# A lower bound for every wave function made of electron pairs in fixed orbitals: three S–O σ bonds and two lone pairs of the sulfite ion with the three bonds at S each 16° out of plane

The sulfite ion (O₃S²⁻, SMILES O=S([O-])[O-], with its heavy atoms numbered from the left), with the three bonds at S each 16° out of plane. Bond lengths in Å: O1–S, S–O3, S–O4 1.56. We keep 10 electrons in 8 localized RHF/cc-pVDZ orbitals, and freeze the other 32. Filled in the mean field: 1 = σ(O1–S), 2 = σ(S–O3), 3 = σ(S–O4), 4 = s(O3), 5 = p(O1). Empty: 6 = σ*(O1–S), 7 = σ*(S–O3), 8 = σ*(S–O4). Only h_pp and the Coulomb and exchange integrals are kept, as no others matter below.

H = Σ h_pq E_pq + ½ Σ (pq|rs) (E_pq E_rs − δ_qr E_ps), where E_pq = a†_p↑ a_q↑ + a†_p↓ a_q↓. It is defined by these rounded integrals, in units of 10 millihartree, with h_pq = h_qp and (pq|rs) = (qp|rs) = (rs|pq). Any others are zero.
h11 = −422, h22 = −418, h33 = −357, h44 = −364, h55 = −325, h66 = −305, h77 = −303, h88 = −267
(11|11) = 79, (11|22) = 34, (11|33) = 34, (11|44) = 22, (11|55) = 61, (11|66) = 59, (11|77) = 37, (11|88) = 37, (22|22) = 79, (22|33) = 34, (22|44) = 54, (22|55) = 25, (22|66) = 37, (22|77) = 59, (22|88) = 37, (33|33) = 79, (33|44) = 22, (33|55) = 25, (33|66) = 37, (33|77) = 37, (33|88) = 59, (44|44) = 84, (44|55) = 19, (44|66) = 27, (44|77) = 46, (44|88) = 27, (55|55) = 71, (55|66) = 49, (55|77) = 29, (55|88) = 29, (66|66) = 51, (66|77) = 38, (66|88) = 38, (77|77) = 51, (77|88) = 38, (88|88) = 51
(12|12) = 1, (13|13) = 1, (15|15) = 5, (16|16) = 14, (17|17) = 1, (18|18) = 1, (23|23) = 1, (24|24) = 3, (26|26) = 1, (27|27) = 14, (28|28) = 1, (36|36) = 1, (37|37) = 1, (38|38) = 14, (46|46) = 1, (47|47) = 4, (48|48) = 1, (56|56) = 2, (57|57) = 1, (58|58) = 1, (67|67) = 3, (68|68) = 3, (78|78) = 3

Proved bounds are rounded outwards, the gaps between them come from the printed numbers, and a number after “at most” is rounded up. Means, estimates and other approximate numbers below are rounded one at a time, so a list of them can miss its exact total in the last digit, and one that shows as zero may just be small.

Let E be the lowest energy of 10 electrons among states in which each of these orbitals is either empty or doubly occupied (seniority zero). They include perfect pairing, the antisymmetrized geminal power and pair coupled cluster in these orbitals, so a lower bound on E limits the expectation value of H in any of those wave functions.

## Pairs as hard-core bosons

Let b_p = a_p↓ a_p↑ and N_p = b_p†b_p, which is 0 or 1. The b of different orbitals commute, and b_p b_p† = 1 − N_p. On these states
H = Σ_p (2 h_pp + (pp|pp)) N_p + Σ_{p<q} (4 (pp|qq) − 2 K_pq) N_p N_q + Σ_{p<q} K_pq (b_p†b_q + b_q†b_p),
with K_pq = (pq|pq). Count departures from the mean-field state Φ by x_i = 1 − N_i for its filled orbitals and x_a = N_a for its empty ones. Then the first two sums are
D = −2082 + 175 x1 + 179 x2 + 179 x3 + 182 x4 + 69 x5 + 239 x6 + 235 x7 + 237 x8 + 134 x1x2 + 134 x1x3 + 88 x1x4 + 234 x1x5 − 208 x1x6 − 146 x1x7 − 146 x1x8 + 134 x2x3 + 210 x2x4 + 100 x2x5 − 146 x2x6 − 208 x2x7 − 146 x2x8 + 88 x3x4 + 100 x3x5 − 146 x3x6 − 146 x3x7 − 208 x3x8 + 76 x4x5 − 106 x4x6 − 176 x4x7 − 106 x4x8 − 192 x5x6 − 114 x5x7 − 114 x5x8 + 146 x6x7 + 146 x6x8 + 146 x7x8

## A trial state

Moving a pair from i to a raises D by some Δ. If that were the only excitation, it would have the amplitude −t, with t = K/(Δ/2 + √(Δ²/4 + K²)), and would lower the energy by K t. These are the main ones. Of the 15 excitations with a nonzero K, we keep only the ten with the largest t.

| i → a | K | Δ | t | K t |
| --- | --- | --- | --- | --- |
| 1 → 6 | 14 | 206 | 0.068 | 0.95 |
| 1 → 7 | 1 | 264 | 0.004 | 0.00 |
| 1 → 8 | 1 | 266 | 0.004 | 0.00 |
| 2 → 7 | 14 | 206 | 0.068 | 0.95 |
| 3 → 7 | 1 | 268 | 0.004 | 0.00 |
| 3 → 8 | 14 | 208 | 0.067 | 0.94 |
| 4 → 7 | 4 | 241 | 0.017 | 0.07 |
| 5 → 6 | 2 | 116 | 0.017 | 0.03 |
| 5 → 7 | 1 | 190 | 0.005 | 0.01 |
| 5 → 8 | 1 | 192 | 0.005 | 0.01 |

Tuning the amplitudes numerically for the lowest energy gives
ψ = exp(−0.07 b6†b1 − 0.07 b7†b2 − 0.07 b8†b3 − 0.02 b7†b4 − 0.01 b6†b5) Φ.
Summing exactly over its 18 configurations gives ⟨x⟩ ≈ (0.005, 0.005, 0.005, 0.000, 0.000, 0.005, 0.005, 0.005). D has the mean −2078.87 and the hops −6.03, both rounded up, so E ≤ −2084.90.

## A nearly linear bound on D

The squares will need a positive multiple of each x, so first get rid of most of D's products. They are large, but they are nearly those of the square of the total charge. With y_i = −x_i and y_a = x_a, the sum Σ y is zero, so we may subtract (Σ λ_p y_p)(Σ y). That takes λ_p + λ_q from the coefficient of each y_p y_q, and λ_p from that of x_p, as x² = x. If every y_p y_q had the same coefficient, taking each λ to be half of it would remove them all. In general we tune the λ numerically for the best final bound, together with the bounds on the products that remain. That tuning allows the square of any combination of the b, or of the b†, and not only the simpler squares in the next section. Tuning the λ, with general squares and nothing rounded, reaches a lower bound of about −2085.14 (computed, not proved). With
λ = (67, 67, 67, 27, 35, 79, 79, 79),
D = −2082 + 108 x1 + 112 x2 + 112 x3 + 155 x4 + 34 x5 + 160 x6 + 156 x7 + 158 x8 − 6 x1x4 + 132 x1x5 − 62 x1x6 + 116 x2x4 − 2 x2x5 − 62 x2x7 − 6 x3x4 − 2 x3x5 − 62 x3x8 + 14 x4x5 − 70 x4x7 − 78 x5x6 − 12 x6x7 − 12 x6x8 − 12 x7x8
Drop the positive products. Bound each negative one by its own x, using x_p (1 − x_q) ≥ 0:
−6 x1x4 ≥ −6 x4, −62 x1x6 ≥ −62 x1, −2 x2x5 ≥ −2 x5, −62 x2x7 ≥ −62 x2, −6 x3x4 ≥ −6 x4, −2 x3x5 ≥ −2 x5, −62 x3x8 ≥ −62 x3, −70 x4x7 ≥ −70 x4, −78 x5x6 ≥ −78 x5, −12 x6x7 ≥ −8 x6 − 4 x7, −12 x6x8 ≥ −6 x6 − 6 x8, −12 x7x8 ≥ −6 x7 − 6 x8
That leaves
D ≥ −2082 + 46 x1 + 50 x2 + 50 x3 + 73 x4 − 48 x5 + 146 x6 + 146 x7 + 146 x8

## Squares that vanish to first order

To first order in its amplitudes, a state like ψ is annihilated by B_i = b_i† + Σ_a t_ia b_a† and by B_a = b_a + Σ_i t_ia b_i. Subtract Σ z_p B_p†B_p from H. That removes the hop between i and a exactly if t_ia = K_ia/(z_i + z_a). The squares of the B also contain z_p x_p + r_p (1 − x_p), where r_p = Σ_q z_q t_pq², which we round up, and the r are what lowers the bound. A hop c between two filled or two empty orbitals becomes a square when |c| (x_p + x_q) is added, so that is taken from the x too. The z should be as large as all this allows. Subtracting μ Σ y trades the filled orbitals' coefficients against the empty ones'. The numerically tuned value μ = 97 leaves room for
z = (136.3, 142.3, 145.2, 166.9, 43.9, 44, 44.1, 44)
B1 = b1† + (14/180.3) b6† + (1/180.4) b7† + (1/180.3) b8†
B2 = b2† + (1/186.3) b6† + (14/186.4) b7† + (1/186.3) b8†
B3 = b3† + (1/189.2) b6† + (1/189.3) b7† + (14/189.2) b8†
B4 = b4† + (1/210.9) b6† + (4/211) b7† + (1/210.9) b8†
B5 = b5† + (2/87.9) b6† + (1/88) b7† + (1/87.9) b8†
B6 = b6 + (14/180.3) b1 + (1/186.3) b2 + (1/189.2) b3 + (1/210.9) b4 + (2/87.9) b5
B7 = b7 + (1/180.4) b1 + (14/186.4) b2 + (1/189.3) b3 + (4/211) b4 + (1/88) b5
B8 = b8 + (1/180.3) b1 + (1/186.3) b2 + (14/189.2) b3 + (1/210.9) b4 + (1/87.9) b5

The squares' cross terms also change the hops between two filled or two empty orbitals, to c = K_pq − Σ_s z_s t_ps t_qs. The table below adds up their unrounded sizes for each orbital, and rounds up. The c are about
0.96 for 1–2, 0.96 for 1–3, −0.02 for 1–4, 4.92 for 1–5, 0.96 for 2–3, 2.93 for 2–4, −0.05 for 2–5, −0.02 for 3–4, −0.04 for 3–5, −0.02 for 4–5, 2.85 for 6–7, 2.87 for 6–8, 2.86 for 7–8

| orbital | coefficient of x, with μ | z | r | sizes of its leftover hops | what is left |
| --- | --- | --- | --- | --- | --- |
| 1 | 143 | 136.3 | 0.268 | 6.87 | 0.098 |
| 2 | 147 | 142.3 | 0.252 | 4.91 | 0.042 |
| 3 | 147 | 145.2 | 0.244 | 2 | 0.044 |
| 4 | 170 | 166.9 | 0.018 | 3 | 0.118 |
| 5 | 49 | 43.9 | 0.035 | 5.03 | 0.105 |
| 6 | 49 | 44 | 0.857 | 5.72 | 0.137 |
| 7 | 49 | 44.1 | 0.877 | 5.72 | 0.057 |
| 8 | 49 | 44 | 0.813 | 5.73 | 0.083 |

No leftover is negative. Hence E ≥ −2082 − 0.268 − 0.252 − 0.244 − 0.018 − 0.035 − 0.857 − 0.877 − 0.813 = −2085.364.

The lower bound is at most 0.47 below the upper bound. Evaluating each nonnegative part in ψ shows where that slack lies.

| part | slack |
| --- | --- |
| the squares for the filled orbitals | 0.06 |
| the squares for the empty orbitals | 0.03 |
| the squares for the leftover hops | 0.17 |
| the products that were dropped or bounded | 0.19 |
| the leftover terms in x, and rounding | 0.01 |
| rounding of the total and of the rows above | 0.01 |

## Putting the other hops to work

A hop K between two filled or two empty orbitals was paid for by the plain square of b_p + b_q or its adjoint, which doesn't vanish on ψ. Use the square of B_p + B_q instead. It pays for part of the main hops as well, and should win back up to about K Σ_s (t_ps + t_qs)².

| hop | K | estimated gain |
| --- | --- | --- |
| 1–2 | 1 | 0.01 |
| 1–3 | 1 | 0.01 |
| 1–5 | 5 | 0.05 |
| 2–3 | 1 | 0.01 |
| 2–4 | 3 | 0.03 |
| 6–7 | 3 | 0.05 |
| 6–8 | 3 | 0.04 |
| 7–8 | 3 | 0.04 |

Do this for 1–2, 1–3, 1–5, 2–3, 2–4, 6–7, 6–8 and 7–8. So subtract Σ Z_pq B_p†B_q, where the matrix Z has z on its diagonal and these K off it, and is positive definite. The amplitudes must now solve Σ_j Z_ij t_ja + Σ_b t_ib Z_ba = K_ia, and r_p = Σ t_pq Z_qs t_sp. With μ = 97, take
z = (143, 147, 147, 169.8, 48.8, 49.5, 49.5, 49.5)
B1 = b1† + 0.0722 b6† + 0.0034 b7† + 0.0034 b8†
B2 = b2† + 0.0035 b6† + 0.0708 b7† + 0.0035 b8†
B3 = b3† + 0.0036 b6† + 0.0036 b7† + 0.0711 b8†
B4 = b4† + 0.0042 b6† + 0.0172 b7† + 0.0042 b8†
B5 = b5† + 0.0161 b6† + 0.0092 b7† + 0.0092 b8†
B6 = b6 + 0.0722 b1 + 0.0035 b2 + 0.0036 b3 + 0.0042 b4 + 0.0161 b5
B7 = b7 + 0.0034 b1 + 0.0708 b2 + 0.0036 b3 + 0.0172 b4 + 0.0092 b5
B8 = b8 + 0.0034 b1 + 0.0035 b2 + 0.0711 b3 + 0.0042 b4 + 0.0092 b5

The squares' cross terms also change the hops between two filled or two empty orbitals, to c = K_pq − Z_pq − Σ t_ps Z_su t_uq. The table below adds up their unrounded sizes for each orbital, and rounds up. The c are about
−0.04 for 1–2, −0.04 for 1–3, −0.02 for 1–4, −0.07 for 1–5, −0.04 for 2–3, −0.06 for 2–4, −0.04 for 2–5, −0.02 for 3–4, −0.04 for 3–5, −0.01 for 4–5, −0.10 for 6–7, −0.09 for 6–8, −0.10 for 7–8

| orbital | coefficient of x, with μ | z | r | sizes of its leftover hops | what is left |
| --- | --- | --- | --- | --- | --- |
| 1 | 143 | 143 | 0.263 | 0.18 | 0.083 |
| 2 | 147 | 147 | 0.253 | 0.2 | 0.053 |
| 3 | 147 | 147 | 0.255 | 0.16 | 0.095 |
| 4 | 170 | 169.8 | 0.018 | 0.13 | 0.088 |
| 5 | 49 | 48.8 | 0.024 | 0.17 | 0.054 |
| 6 | 49 | 49.5 | 0.778 | 0.2 | 0.078 |
| 7 | 49 | 49.5 | 0.804 | 0.21 | 0.094 |
| 8 | 49 | 49.5 | 0.756 | 0.2 | 0.056 |

No leftover is negative. Rounding the amplitudes leaves hops between filled and empty orbitals whose sizes add up to at most 0.06. Hence E ≥ −2082 − 0.263 − 0.253 − 0.255 − 0.018 − 0.024 − 0.778 − 0.804 − 0.756 − 0.06 = −2085.211.

The lower bound is at most 0.32 below the upper bound. Evaluating each nonnegative part in ψ shows where that slack lies.

| part | slack |
| --- | --- |
| the squares for the filled orbitals | 0.03 |
| the squares for the empty orbitals | 0.02 |
| the squares for the leftover hops | 0.01 |
| the products that were dropped or bounded | 0.19 |
| the leftover terms in x, and rounding | 0.07 |

## Testing a natural-orbital functional

Piris's functional PNOF7 prescribes the means of x_p x_q and b_p†b_q directly, without a wave function. Pair the orbitals as 1–6, 2–7 and 3–8, and let φ_p = √(⟨x_p⟩(1 − ⟨x_p⟩)). The two orbitals of a pair are excited together, with ⟨b_i†b_a⟩ = −φ_i. Orbitals of different pairs are excited independently, and yet have ⟨b_p†b_q⟩ = −φ_p φ_q. With ⟨x⟩ = 0.005, 0.005 and 0.005 for the pairs, which is near its minimum, and 0 for any other orbital, its energy is about −2085.00. That is above the proved bound, so this test doesn't rule these means out.

## Result

So, rounding outwards, −2085.22 ≤ E ≤ −2084.90 is proved for this Hamiltonian. The window is 0.32 wide (about 3.2 millihartree), against the 2.9 by which the upper bound lies below the mean-field determinant. Diagonalizing in floating point gives E ≈ −2084.94, which isn't part of the proof.

# The same method for three S–O σ bonds and two lone pairs of the sulfite ion with the three bonds at S each 32° out of plane

The sulfite ion (O₃S²⁻, SMILES O=S([O-])[O-], with its heavy atoms numbered from the left), with the three bonds at S each 32° out of plane. Bond lengths in Å: O1–S, S–O3, S–O4 1.56. We keep 10 electrons in 8 localized RHF/cc-pVDZ orbitals, and freeze the other 32. Filled in the mean field: 1 = σ(O1–S), 2 = σ(S–O3), 3 = σ(S–O4), 4 = s(O3), 5 = p(O1). Empty: 6 = σ*(O1–S), 7 = σ*(S–O3), 8 = σ*(S–O4). Only h_pp and the Coulomb and exchange integrals are kept, as no others matter below.

H = Σ h_pq E_pq + ½ Σ (pq|rs) (E_pq E_rs − δ_qr E_ps), where E_pq = a†_p↑ a_q↑ + a†_p↓ a_q↓. It is defined by these rounded integrals, in units of 10 millihartree, with h_pq = h_qp and (pq|rs) = (qp|rs) = (rs|pq). Any others are zero.
h11 = −424, h22 = −420, h33 = −363, h44 = −373, h55 = −335, h66 = −307, h77 = −305, h88 = −269
(11|11) = 78, (11|22) = 35, (11|33) = 35, (11|44) = 24, (11|55) = 61, (11|66) = 59, (11|77) = 37, (11|88) = 37, (22|22) = 78, (22|33) = 35, (22|44) = 54, (22|55) = 27, (22|66) = 37, (22|77) = 59, (22|88) = 37, (33|33) = 78, (33|44) = 24, (33|55) = 27, (33|66) = 37, (33|77) = 37, (33|88) = 59, (44|44) = 84, (44|55) = 22, (44|66) = 27, (44|77) = 47, (44|88) = 27, (55|55) = 71, (55|66) = 49, (55|77) = 30, (55|88) = 30, (66|66) = 51, (66|77) = 38, (66|88) = 38, (77|77) = 51, (77|88) = 38, (88|88) = 51
(12|12) = 1, (13|13) = 1, (15|15) = 5, (16|16) = 14, (17|17) = 1, (18|18) = 1, (23|23) = 1, (24|24) = 3, (26|26) = 1, (27|27) = 14, (28|28) = 1, (36|36) = 1, (37|37) = 1, (38|38) = 14, (46|46) = 1, (47|47) = 4, (48|48) = 1, (56|56) = 2, (57|57) = 1, (58|58) = 1, (67|67) = 2, (68|68) = 2, (78|78) = 2

Let E be the lowest energy of 10 electrons among states in which each of these orbitals is either empty or doubly occupied (seniority zero).

## Pairs as hard-core bosons

On these states
H = Σ_p (2 h_pp + (pp|pp)) N_p + Σ_{p<q} (4 (pp|qq) − 2 K_pq) N_p N_q + Σ_{p<q} K_pq (b_p†b_q + b_q†b_p),
with K_pq = (pq|pq). Count departures from the mean-field state Φ by x_i = 1 − N_i for its filled orbitals and x_a = N_a for its empty ones. Then the first two sums are
D = −2087 + 164 x1 + 168 x2 + 168 x3 + 172 x4 + 61 x5 + 235 x6 + 239 x7 + 237 x8 + 138 x1x2 + 138 x1x3 + 96 x1x4 + 234 x1x5 − 208 x1x6 − 146 x1x7 − 146 x1x8 + 138 x2x3 + 210 x2x4 + 108 x2x5 − 146 x2x6 − 208 x2x7 − 146 x2x8 + 96 x3x4 + 108 x3x5 − 146 x3x6 − 146 x3x7 − 208 x3x8 + 88 x4x5 − 106 x4x6 − 180 x4x7 − 106 x4x8 − 192 x5x6 − 118 x5x7 − 118 x5x8 + 148 x6x7 + 148 x6x8 + 148 x7x8

## A trial state

Of the 15 excitations with a nonzero K, we keep only the ten with the largest t.

| i → a | K | Δ | t | K t |
| --- | --- | --- | --- | --- |
| 1 → 6 | 14 | 191 | 0.073 | 1.02 |
| 1 → 7 | 1 | 257 | 0.004 | 0.00 |
| 1 → 8 | 1 | 255 | 0.004 | 0.00 |
| 2 → 6 | 1 | 257 | 0.004 | 0.00 |
| 2 → 7 | 14 | 199 | 0.070 | 0.98 |
| 3 → 8 | 14 | 197 | 0.071 | 0.99 |
| 4 → 7 | 4 | 231 | 0.017 | 0.07 |
| 5 → 6 | 2 | 104 | 0.019 | 0.04 |
| 5 → 7 | 1 | 182 | 0.005 | 0.01 |
| 5 → 8 | 1 | 180 | 0.006 | 0.01 |

Tuning the amplitudes numerically for the lowest energy gives
ψ = exp(−0.07 b6†b1 − 0.07 b7†b2 − 0.07 b8†b3 − 0.02 b7†b4 − 0.02 b6†b5 − 0.01 b7†b5 − 0.01 b8†b5) Φ.
Summing exactly over its 28 configurations gives ⟨x⟩ ≈ (0.005, 0.005, 0.005, 0.000, 0.001, 0.005, 0.005, 0.005). D has the mean −2083.969 and the hops −6.103, both rounded up, so E ≤ −2090.07.

## A nearly linear bound on D

With y_i = −x_i and y_a = x_a, the sum Σ y is zero, so we may subtract (Σ λ_p y_p)(Σ y). Tuning the λ, with general squares and nothing rounded, reaches a lower bound of about −2090.22 (computed, not proved). With
λ = (69, 69, 69, 29, 41, 77, 77, 77),
D = −2087 + 95 x1 + 99 x2 + 99 x3 + 143 x4 + 20 x5 + 158 x6 + 162 x7 + 160 x8 − 2 x1x4 + 124 x1x5 − 62 x1x6 + 112 x2x4 − 2 x2x5 − 62 x2x7 − 2 x3x4 − 2 x3x5 − 62 x3x8 + 18 x4x5 − 74 x4x7 − 74 x5x6 − 6 x6x7 − 6 x6x8 − 6 x7x8
Drop the positive products. Bound each negative one by its own x, using x_p (1 − x_q) ≥ 0:
−2 x1x4 ≥ −2 x4, −62 x1x6 ≥ −62 x1, −2 x2x5 ≥ −2 x5, −62 x2x7 ≥ −62 x2, −2 x3x4 ≥ −2 x4, −2 x3x5 ≥ −2 x5, −62 x3x8 ≥ −62 x3, −74 x4x7 ≥ −74 x4, −74 x5x6 ≥ −74 x5, −6 x6x7 ≥ −2 x6 − 4 x7, −6 x6x8 ≥ −2 x6 − 4 x8, −6 x7x8 ≥ −4 x7 − 2 x8
That leaves
D ≥ −2087 + 33 x1 + 37 x2 + 37 x3 + 65 x4 − 58 x5 + 154 x6 + 154 x7 + 154 x8

## Squares that vanish to first order

Subtract Σ z_p B_p†B_p from H. That removes the hop between i and a exactly if t_ia = K_ia/(z_i + z_a). The numerically tuned value μ = 107 leaves room for
z = (133.3, 139.3, 142.2, 168.9, 43.9, 44.1, 44.1, 44)
B1 = b1† + (14/177.4) b6† + (1/177.4) b7† + (1/177.3) b8†
B2 = b2† + (1/183.4) b6† + (14/183.4) b7† + (1/183.3) b8†
B3 = b3† + (1/186.3) b6† + (1/186.3) b7† + (14/186.2) b8†
B4 = b4† + (1/213) b6† + (4/213) b7† + (1/212.9) b8†
B5 = b5† + (2/88) b6† + (1/88) b7† + (1/87.9) b8†
B6 = b6 + (14/177.4) b1 + (1/183.4) b2 + (1/186.3) b3 + (1/213) b4 + (2/88) b5
B7 = b7 + (1/177.4) b1 + (14/183.4) b2 + (1/186.3) b3 + (4/213) b4 + (1/88) b5
B8 = b8 + (1/177.3) b1 + (1/183.3) b2 + (14/186.2) b3 + (1/212.9) b4 + (1/87.9) b5

The squares' cross terms also change the hops between two filled or two empty orbitals, to c = K_pq − Σ_s z_s t_ps t_qs. The table below adds up their unrounded sizes for each orbital, and rounds up. The c are about
0.96 for 1–2, 0.96 for 1–3, −0.02 for 1–4, 4.92 for 1–5, 0.96 for 2–3, 2.93 for 2–4, −0.05 for 2–5, −0.02 for 3–4, −0.05 for 3–5, −0.02 for 4–5, 1.85 for 6–7, 1.86 for 6–8, 1.86 for 7–8

| orbital | coefficient of x, with μ | z | r | sizes of its leftover hops | what is left |
| --- | --- | --- | --- | --- | --- |
| 1 | 140 | 133.3 | 0.278 | 6.86 | 0.118 |
| 2 | 144 | 139.3 | 0.26 | 4.91 | 0.05 |
| 3 | 144 | 142.2 | 0.252 | 2 | 0.052 |
| 4 | 172 | 168.9 | 0.018 | 3 | 0.118 |
| 5 | 49 | 43.9 | 0.035 | 5.03 | 0.105 |
| 6 | 47 | 44.1 | 0.865 | 3.72 | 0.045 |
| 7 | 47 | 44.1 | 0.886 | 3.72 | 0.066 |
| 8 | 47 | 44 | 0.822 | 3.73 | 0.092 |

No leftover is negative. Hence E ≥ −2087 − 0.278 − 0.26 − 0.252 − 0.018 − 0.035 − 0.865 − 0.886 − 0.822 = −2090.416.

The lower bound is at most 0.35 below the upper bound.

| part | slack |
| --- | --- |
| the squares for the filled orbitals | 0.05 |
| the squares for the empty orbitals | 0.02 |
| the squares for the leftover hops | 0.15 |
| the products that were dropped or bounded | 0.11 |
| the leftover terms in x, and rounding | 0.01 |
| rounding of the total and of the rows above | 0.01 |

## Putting the other hops to work

A hop K between two filled or two empty orbitals was paid for by the plain square of b_p + b_q or its adjoint, which doesn't vanish on ψ. Use the square of B_p + B_q instead.

| hop | K | estimated gain |
| --- | --- | --- |
| 1–2 | 1 | 0.01 |
| 1–3 | 1 | 0.01 |
| 1–5 | 5 | 0.05 |
| 2–3 | 1 | 0.01 |
| 2–4 | 3 | 0.03 |
| 6–7 | 2 | 0.03 |
| 6–8 | 2 | 0.03 |
| 7–8 | 2 | 0.03 |

Do this for 1–2, 1–3, 1–5, 2–3, 2–4, 6–7, 6–8 and 7–8. So subtract Σ Z_pq B_p†B_q, where the matrix Z has z on its diagonal and these K off it, and is positive definite. The amplitudes must now solve Σ_j Z_ij t_ja + Σ_b t_ib Z_ba = K_ia, and r_p = Σ t_pq Z_qs t_sp. With μ = 106, take
z = (139, 143, 143, 170.8, 47.8, 48.5, 48.5, 48.5)
B1 = b1† + 0.0741 b6† + 0.0038 b7† + 0.0038 b8†
B2 = b2† + 0.0039 b6† + 0.0727 b7† + 0.004 b8†
B3 = b3† + 0.004 b6† + 0.004 b7† + 0.073 b8†
B4 = b4† + 0.0043 b6† + 0.0172 b7† + 0.0043 b8†
B5 = b5† + 0.0165 b6† + 0.0096 b7† + 0.0096 b8†
B6 = b6 + 0.0741 b1 + 0.0039 b2 + 0.004 b3 + 0.0043 b4 + 0.0165 b5
B7 = b7 + 0.0038 b1 + 0.0727 b2 + 0.004 b3 + 0.0172 b4 + 0.0096 b5
B8 = b8 + 0.0038 b1 + 0.004 b2 + 0.073 b3 + 0.0043 b4 + 0.0096 b5

The squares' cross terms also change the hops between two filled or two empty orbitals, to c = K_pq − Z_pq − Σ t_ps Z_su t_uq. The table below adds up their unrounded sizes for each orbital, and rounds up. The c are about
−0.04 for 1–2, −0.04 for 1–3, −0.02 for 1–4, −0.07 for 1–5, −0.04 for 2–3, −0.06 for 2–4, −0.04 for 2–5, −0.02 for 3–4, −0.04 for 3–5, −0.01 for 4–5, −0.11 for 6–7, −0.10 for 6–8, −0.11 for 7–8

| orbital | coefficient of x, with μ | z | r | sizes of its leftover hops | what is left |
| --- | --- | --- | --- | --- | --- |
| 1 | 139 | 139 | 0.271 | 0.17 | 0.101 |
| 2 | 143 | 143 | 0.261 | 0.19 | 0.071 |
| 3 | 143 | 143 | 0.263 | 0.15 | 0.113 |
| 4 | 171 | 170.8 | 0.017 | 0.13 | 0.087 |
| 5 | 48 | 47.8 | 0.024 | 0.17 | 0.054 |
| 6 | 48 | 48.5 | 0.798 | 0.22 | 0.078 |
| 7 | 48 | 48.5 | 0.825 | 0.23 | 0.095 |
| 8 | 48 | 48.5 | 0.776 | 0.22 | 0.056 |

No leftover is negative. Rounding the amplitudes leaves hops between filled and empty orbitals whose sizes add up to at most 0.066. Hence E ≥ −2087 − 0.271 − 0.261 − 0.263 − 0.017 − 0.024 − 0.798 − 0.825 − 0.776 − 0.066 = −2090.301.

The lower bound is at most 0.24 below the upper bound.

| part | slack |
| --- | --- |
| the squares for the filled orbitals | 0.03 |
| the squares for the empty orbitals | 0.01 |
| the squares for the leftover hops | 0.01 |
| the products that were dropped or bounded | 0.11 |
| the leftover terms in x, and rounding | 0.07 |
| rounding of the total and of the rows above | 0.01 |

## Testing a natural-orbital functional

Piris's functional PNOF7 prescribes the means of x_p x_q and b_p†b_q directly, without a wave function. Pair the orbitals as 1–6, 2–7 and 3–8, and let φ_p = √(⟨x_p⟩(1 − ⟨x_p⟩)). With ⟨x⟩ = 0.006, 0.005 and 0.006 for the pairs, which is near its minimum, and 0 for any other orbital, its energy is about −2090.15. That is above the proved bound, so this test doesn't rule these means out.

## Result

So, rounding outwards, −2090.31 ≤ E ≤ −2090.07 is proved for this Hamiltonian. The window is 0.24 wide (about 2.4 millihartree), against the 3.07 by which the upper bound lies below the mean-field determinant. Diagonalizing in floating point gives E ≈ −2090.11, which isn't part of the proof.

# The same method for three S–O σ bonds and two lone pairs of the sulfite ion with the three bonds at S each 40° out of plane

The sulfite ion (O₃S²⁻, SMILES O=S([O-])[O-], with its heavy atoms numbered from the left), with the three bonds at S each 40° out of plane. Bond lengths in Å: O1–S, S–O3, S–O4 1.56. We keep 10 electrons in 8 localized RHF/cc-pVDZ orbitals, and freeze the other 32. Filled in the mean field: 1 = σ(O1–S), 2 = σ(S–O3), 3 = σ(S–O4), 4 = s(O3), 5 = p(O1). Empty: 6 = σ*(O1–S), 7 = σ*(S–O3), 8 = σ*(S–O4). Only h_pp and the Coulomb and exchange integrals are kept, as no others matter below.

H = Σ h_pq E_pq + ½ Σ (pq|rs) (E_pq E_rs − δ_qr E_ps), where E_pq = a†_p↑ a_q↑ + a†_p↓ a_q↓. It is defined by these rounded integrals, in units of 10 millihartree, with h_pq = h_qp and (pq|rs) = (qp|rs) = (rs|pq). Any others are zero.
h11 = −414, h22 = −410, h33 = −358, h44 = −383, h55 = −343, h66 = −308, h77 = −307, h88 = −268
(11|11) = 73, (11|22) = 35, (11|33) = 35, (11|44) = 26, (11|55) = 59, (11|66) = 58, (11|77) = 36, (11|88) = 36, (22|22) = 73, (22|33) = 35, (22|44) = 54, (22|55) = 29, (22|66) = 36, (22|77) = 58, (22|88) = 36, (33|33) = 73, (33|44) = 26, (33|55) = 29, (33|66) = 36, (33|77) = 36, (33|88) = 58, (44|44) = 82, (44|55) = 25, (44|66) = 28, (44|77) = 49, (44|88) = 28, (55|55) = 72, (55|66) = 51, (55|77) = 30, (55|88) = 30, (66|66) = 52, (66|77) = 37, (66|88) = 37, (77|77) = 52, (77|88) = 37, (88|88) = 52
(12|12) = 1, (13|13) = 1, (15|15) = 5, (16|16) = 15, (17|17) = 1, (18|18) = 1, (23|23) = 1, (24|24) = 4, (26|26) = 1, (27|27) = 15, (28|28) = 1, (36|36) = 1, (37|37) = 1, (38|38) = 15, (46|46) = 1, (47|47) = 5, (48|48) = 1, (56|56) = 2, (57|57) = 1, (58|58) = 1, (67|67) = 2, (68|68) = 2, (78|78) = 2

Let E be the lowest energy of 10 electrons among states in which each of these orbitals is either empty or doubly occupied (seniority zero).

## Pairs as hard-core bosons

On these states
H = Σ_p (2 h_pp + (pp|pp)) N_p + Σ_{p<q} (4 (pp|qq) − 2 K_pq) N_p N_q + Σ_{p<q} K_pq (b_p†b_q + b_q†b_p),
with K_pq = (pq|pq). Count departures from the mean-field state Φ by x_i = 1 − N_i for its filled orbitals and x_a = N_a for its empty ones. Then the first two sums are
D = −2055 + 149 x1 + 147 x2 + 147 x3 + 168 x4 + 56 x5 + 232 x6 + 228 x7 + 230 x8 + 138 x1x2 + 138 x1x3 + 104 x1x4 + 226 x1x5 − 202 x1x6 − 142 x1x7 − 142 x1x8 + 138 x2x3 + 208 x2x4 + 116 x2x5 − 142 x2x6 − 202 x2x7 − 142 x2x8 + 104 x3x4 + 116 x3x5 − 142 x3x6 − 142 x3x7 − 202 x3x8 + 100 x4x5 − 110 x4x6 − 186 x4x7 − 110 x4x8 − 200 x5x6 − 118 x5x7 − 118 x5x8 + 144 x6x7 + 144 x6x8 + 144 x7x8

## A trial state

Of the 15 excitations with a nonzero K, we keep only the ten with the largest t.

| i → a | K | Δ | t | K t |
| --- | --- | --- | --- | --- |
| 1 → 6 | 15 | 179 | 0.083 | 1.25 |
| 1 → 7 | 1 | 235 | 0.004 | 0.00 |
| 2 → 7 | 15 | 173 | 0.086 | 1.29 |
| 2 → 8 | 1 | 235 | 0.004 | 0.00 |
| 3 → 7 | 1 | 233 | 0.004 | 0.00 |
| 3 → 8 | 15 | 175 | 0.085 | 1.28 |
| 4 → 7 | 5 | 210 | 0.024 | 0.12 |
| 5 → 6 | 2 | 88 | 0.023 | 0.05 |
| 5 → 7 | 1 | 166 | 0.006 | 0.01 |
| 5 → 8 | 1 | 168 | 0.006 | 0.01 |

Tuning the amplitudes numerically for the lowest energy gives
ψ = exp(−0.08 b6†b1 − 0.09 b7†b2 − 0.09 b8†b3 − 0.02 b7†b4 − 0.02 b6†b5 − 0.01 b7†b5 − 0.01 b8†b5) Φ.
Summing exactly over its 28 configurations gives ⟨x⟩ ≈ (0.006, 0.008, 0.008, 0.000, 0.001, 0.007, 0.009, 0.008). D has the mean −2050.91578 and the hops −8.02423, both rounded up, so E ≤ −2058.94.

## A nearly linear bound on D

With y_i = −x_i and y_a = x_a, the sum Σ y is zero, so we may subtract (Σ λ_p y_p)(Σ y). Tuning the λ, with general squares and nothing rounded, reaches a lower bound of about −2059.04 (computed, not proved). With
λ = (69, 69, 69, 37, 47, 73, 71, 73),
D = −2055 + 80 x1 + 78 x2 + 78 x3 + 131 x4 + 9 x5 + 159 x6 + 157 x7 + 157 x8 − 2 x1x4 + 110 x1x5 − 60 x1x6 − 2 x1x7 + 102 x2x4 − 62 x2x7 − 2 x3x4 − 2 x3x7 − 60 x3x8 + 16 x4x5 − 78 x4x7 − 80 x5x6 + 2 x5x8 − 2 x6x8
Keep each positive product k_ia x_i x_a whose filled and empty orbitals are joined by a hop, and drop the other positive products. Bound each negative one by its own x, using x_p (1 − x_q) ≥ 0:
−2 x1x4 ≥ −2 x4, −60 x1x6 ≥ −60 x1, −2 x1x7 ≥ −2 x1, −62 x2x7 ≥ −62 x2, −2 x3x4 ≥ −2 x4, −2 x3x7 ≥ −2 x3, −60 x3x8 ≥ −60 x3, −78 x4x7 ≥ −78 x4, −80 x5x6 ≥ −80 x5, −2 x6x8 ≥ −2 x6
That leaves
D ≥ −2055 + 18 x1 + 16 x2 + 16 x3 + 49 x4 − 71 x5 + 157 x6 + 157 x7 + 157 x8 + 2 x5x8

## Squares that vanish to first order

Subtract Σ z_p B_p†B_p from H. Subtract the square of b_i†b_a + t_ia too, with the weight k_ia, which uses up a kept product and costs k_ia t_ia². That removes the hop between i and a exactly if t_ia = K_ia/(z_i + z_a + k_ia). The numerically tuned value μ = 115 leaves room for
z = (126.4, 125.4, 129.2, 160, 38.9, 39.3, 39.4, 39.3)
B1 = b1† + (15/165.7) b6† + (1/165.8) b7† + (1/165.7) b8†
B2 = b2† + (1/164.7) b6† + (15/164.8) b7† + (1/164.7) b8†
B3 = b3† + (1/168.5) b6† + (1/168.6) b7† + (15/168.5) b8†
B4 = b4† + (1/199.3) b6† + (5/199.4) b7† + (1/199.3) b8†
B5 = b5† + (2/78.2) b6† + (1/78.3) b7† + (1/80.2) b8†
B6 = b6 + (15/165.7) b1 + (1/164.7) b2 + (1/168.5) b3 + (1/199.3) b4 + (2/78.2) b5
B7 = b7 + (1/165.8) b1 + (15/164.8) b2 + (1/168.6) b3 + (5/199.4) b4 + (1/78.3) b5
B8 = b8 + (1/165.7) b1 + (1/164.7) b2 + (15/168.5) b3 + (1/199.3) b4 + (1/80.2) b5

The squares' cross terms also change the hops between two filled or two empty orbitals, to c = K_pq − Σ_s z_s t_ps t_qs. The table below adds up their unrounded sizes for each orbital, and rounds up. The c are about
0.96 for 1–2, 0.96 for 1–3, −0.02 for 1–4, 4.90 for 1–5, 0.96 for 2–3, 3.91 for 2–4, −0.05 for 2–5, −0.02 for 3–4, −0.05 for 3–5, −0.02 for 4–5, 1.82 for 6–7, 1.84 for 6–8, 1.83 for 7–8

| orbital | coefficient of x, with μ | z | r | sizes of its leftover hops | what is left |
| --- | --- | --- | --- | --- | --- |
| 1 | 133 | 126.4 | 0.325 | 6.84 | 0.085 |
| 2 | 131 | 125.4 | 0.33 | 5.88 | 0.05 |
| 3 | 131 | 129.2 | 0.315 | 1.99 | 0.125 |
| 4 | 164 | 160 | 0.027 | 3.98 | 0.047 |
| 5 | 44 | 38.9 | 0.039 | 5.04 | 0.099 |
| 6 | 42 | 39.3 | 1.075 | 3.67 | 0.105 |
| 7 | 42 | 39.4 | 1.155 | 3.66 | 0.095 |
| 8 | 42 | 39.3 | 1.044 | 3.68 | 0.064 |

No leftover is negative. The terms k t² add up to at most 0.001. Hence E ≥ −2055 − 0.325 − 0.33 − 0.315 − 0.027 − 0.039 − 1.075 − 1.155 − 1.044 − 0.001 = −2059.311.

The lower bound is at most 0.38 below the upper bound.

| part | slack |
| --- | --- |
| the squares for the filled orbitals | 0.06 |
| the squares for the empty orbitals | 0.02 |
| the squares for the leftover hops | 0.23 |
| the squares of the b_i†b_a + t | 0.00 |
| the products that were dropped or bounded | 0.06 |
| the leftover terms in x, and rounding | 0.01 |

## Putting the other hops to work

A hop K between two filled or two empty orbitals was paid for by the plain square of b_p + b_q or its adjoint, which doesn't vanish on ψ. Use the square of B_p + B_q instead.

| hop | K | estimated gain |
| --- | --- | --- |
| 1–2 | 1 | 0.02 |
| 1–3 | 1 | 0.02 |
| 1–5 | 5 | 0.07 |
| 2–3 | 1 | 0.02 |
| 2–4 | 4 | 0.05 |
| 6–7 | 2 | 0.04 |
| 6–8 | 2 | 0.04 |
| 7–8 | 2 | 0.04 |

Do this for 1–2, 1–3, 1–5, 2–3, 2–4, 6–7, 6–8 and 7–8. So subtract Σ Z_pq B_p†B_q, where the matrix Z has z on its diagonal and these K off it, and is positive definite. The amplitudes must now solve Σ_j Z_ij t_ja + Σ_b t_ib Z_ba + k_ia t_ia = K_ia, and r_p = Σ t_pq Z_qs t_sp. With μ = 114, take
z = (132, 130, 130.1, 162.8, 42.7, 43.6, 43.7, 43.6)
B1 = b1† + 0.0848 b6† + 0.0039 b7† + 0.0039 b8†
B2 = b2† + 0.0041 b6† + 0.0857 b7† + 0.0041 b8†
B3 = b3† + 0.0042 b6† + 0.0042 b7† + 0.0862 b8†
B4 = b4† + 0.0045 b6† + 0.0225 b7† + 0.0045 b8†
B5 = b5† + 0.0178 b6† + 0.0107 b7† + 0.0105 b8†
B6 = b6 + 0.0848 b1 + 0.0041 b2 + 0.0042 b3 + 0.0045 b4 + 0.0178 b5
B7 = b7 + 0.0039 b1 + 0.0857 b2 + 0.0042 b3 + 0.0225 b4 + 0.0107 b5
B8 = b8 + 0.0039 b1 + 0.0041 b2 + 0.0862 b3 + 0.0045 b4 + 0.0105 b5

The squares' cross terms also change the hops between two filled or two empty orbitals, to c = K_pq − Z_pq − Σ t_ps Z_su t_uq. The table below adds up their unrounded sizes for each orbital, and rounds up. The c are about
−0.05 for 1–2, −0.05 for 1–3, −0.03 for 1–4, −0.07 for 1–5, −0.05 for 2–3, −0.09 for 2–4, −0.05 for 2–5, −0.03 for 3–4, −0.05 for 3–5, −0.02 for 4–5, −0.13 for 6–7, −0.12 for 6–8, −0.13 for 7–8

| orbital | coefficient of x, with μ | z | r | sizes of its leftover hops | what is left |
| --- | --- | --- | --- | --- | --- |
| 1 | 132 | 132 | 0.318 | 0.2 | 0.118 |
| 2 | 130 | 130 | 0.326 | 0.24 | 0.086 |
| 3 | 130 | 130.1 | 0.329 | 0.18 | 0.049 |
| 4 | 163 | 162.8 | 0.025 | 0.16 | 0.065 |
| 5 | 43 | 42.7 | 0.026 | 0.2 | 0.126 |
| 6 | 43 | 43.6 | 0.988 | 0.25 | 0.138 |
| 7 | 43 | 43.7 | 1.064 | 0.26 | 0.104 |
| 8 | 43 | 43.6 | 0.981 | 0.25 | 0.131 |

No leftover is negative. Rounding the amplitudes leaves hops between filled and empty orbitals whose sizes add up to at most 0.037. The terms k t² add up to at most 0.001. Hence E ≥ −2055 − 0.318 − 0.326 − 0.329 − 0.025 − 0.026 − 0.988 − 1.064 − 0.981 − 0.037 − 0.001 = −2059.095.

The lower bound is at most 0.16 below the upper bound.

| part | slack |
| --- | --- |
| the squares for the filled orbitals | 0.03 |
| the squares for the empty orbitals | 0.01 |
| the squares for the leftover hops | 0.01 |
| the squares of the b_i†b_a + t | 0.00 |
| the products that were dropped or bounded | 0.06 |
| the leftover terms in x, and rounding | 0.05 |

## Testing a natural-orbital functional

Piris's functional PNOF7 prescribes the means of x_p x_q and b_p†b_q directly, without a wave function. Pair the orbitals as 1–6, 2–7 and 3–8, and let φ_p = √(⟨x_p⟩(1 − ⟨x_p⟩)). With ⟨x⟩ = 0.008, 0.008 and 0.008 for the pairs, which is near its minimum, and 0 for any other orbital, its energy is about −2059.04. That is above the proved bound, so this test doesn't rule these means out.

## Result

So, rounding outwards, −2059.10 ≤ E ≤ −2058.94 is proved for this Hamiltonian. The window is 0.16 wide (about 1.6 millihartree), against the 3.94 by which the upper bound lies below the mean-field determinant. Diagonalizing in floating point gives E ≈ −2058.98, which isn't part of the proof.